Glauber dynamics of a lattice gas on the cubic lattice

Every site of the cubic lattice (each site has 6 neighbours) has a particle (●) or none (○). A configuration's weight has a factor 1/2 per bond with both ends occupied and 3/2 per particle. At rate 1 each site is redrawn given the rest. Bound the generator's least nonzero decay rate Δ, for all large periodic systems whose sides are multiples of 6 cells.

All bounds and ranges are rounded outwards (lower limits down, upper ones up). The percentage width comes from the printed bounds.

Dobrushin's bound. A one-site difference between two coupled copies heals at rate 1. It spreads to a neighbour no faster than its influence, the total variation by which it changes that neighbour's law. So Δ ≥ 1 − Σ influence. Throughout, outside neighbours are treated as independent, even if shared or adjacent, which only adds cases. A site's law, as one neighbour (the partner) changes, with one row for each value of its odds:
other neighbours | odds ●:○ without the partner | P(●) if the partner is ●, ○ | influence
●●●●● | 3:64 | 3/131, 3/67 | 192/8777
●●●●○ | 3:32 | 3/67, 3/35 | 96/2345
●●●○○ | 3:16 | 3/35, 3/19 | 48/665
●●○○○ | 3:8 | 3/19, 3/11 | 24/209
●○○○○ | 3:4 | 3/11, 3/7 | 12/77
○○○○○ | 3:2 | 3/7, 3/5 | 6/35
Here 1 − (6·6/35) is −1/35, so it fails.

Pairs. Minus the generator is a sum H of projectors hₓ = 1 − (conditional average over site x), which commute unless adjacent, so H² ≥ H + Σ{h,h′} over bonds. Also {h,h′} ≥ −c(h + h′), with c the two sites' maximal correlation given the rest. The largest distinct values:
their odds without each other | joint weights | c²
3:2, 3:2 | [[9,12], [12,8]] | 72²/(21·20·21·20) = 36/1225
So the largest c equals the largest influence, and this gains nothing on Dobrushin.

The coefficient of h may depend on the other sites, which h leaves alone. An exact check shows {h,h′} + ah + a′h′ ≥ 0 with these a, listed by the site's odds without its partner, for partner ●, ○:
3:64 → 0.137, 0.02; 3:32 → 0.161, 0.036; 3:16 → 0.188, 0.061; 3:8 → 0.214, 0.094; 3:4 → 0.224, 0.124; 3:2 → 0.204, 0.137
Over its bonds, a site's a add up to 6·0.137 = 0.822 amid ●●●●●●; 0.02 + 5·0.161 = 0.825 amid ●●●●●○; 2·0.036 + 4·0.188 = 0.824 amid ●●●●○○; 3·0.061 + 3·0.214 = 0.825 amid ●●●○○○; 4·0.094 + 2·0.224 = 0.824 amid ●●○○○○; 5·0.124 + 0.204 = 0.824 amid ●○○○○○; 6·0.137 = 0.822 amid ○○○○○○. The largest possible sum is 0.825, so Δ ≥ 0.175.

Clusters. A semidefinite program shares the products in H² among the bonds and the connected sets of k sites, so that each set's Σb{h,h′} + Σah is ≥ 0 for every boundary. Then Δ ≥ 1 − Σa, summed over the sets that contain a site.
k | shapes | boundary cases | Δ ≥ (each a constant) | Δ ≥ (each a depends on the neighbours) | unknowns in the latter | seconds
2 | 1 | 21 | fails (≈ −0.029) | 0.178 | 12 | 0.03
3 | 1 | 126 | fails (≈ −0.0037) | 0.194 | 41 | 0.2
4 | 3 | 830 | 0.0466 | 0.201 | 95 | 9
Without the positive products of non-neighbours, k = 4 gives 0.192.

Upper bound. Δ ≤ ⟨H²⟩/⟨H⟩ for any test function. Take Σεₓuₓ, with u = 1, 0 on ●, ○ and ε alternating in sign. With dₓ = hₓuₓ, the ratio is 1 + 2Σ_bonds Re(ε*ε′)⟨dd′⟩/Σ_sites |ε|²⟨d²⟩. Each average lies between its extremes over all boundary conditions of a surrounding patch:
patch | ⟨d²⟩ | ⟨dd′⟩ | Δ ≤
12 sites (0.02 s) | 0.119 to 0.239 | 0.0138 to 0.039 | 0.654
14 sites (0.03 s) | 0.121 to 0.238 | 0.0141 to 0.0385 | 0.645
20 sites (1 s) | 0.125 to 0.231 | 0.0148 to 0.0363 | 0.616
Per cell, the last is 1 + (−6·0.0148)/(0.231). So 0.201 ≤ Δ ≤ 0.616, a width of 67% of the upper bound.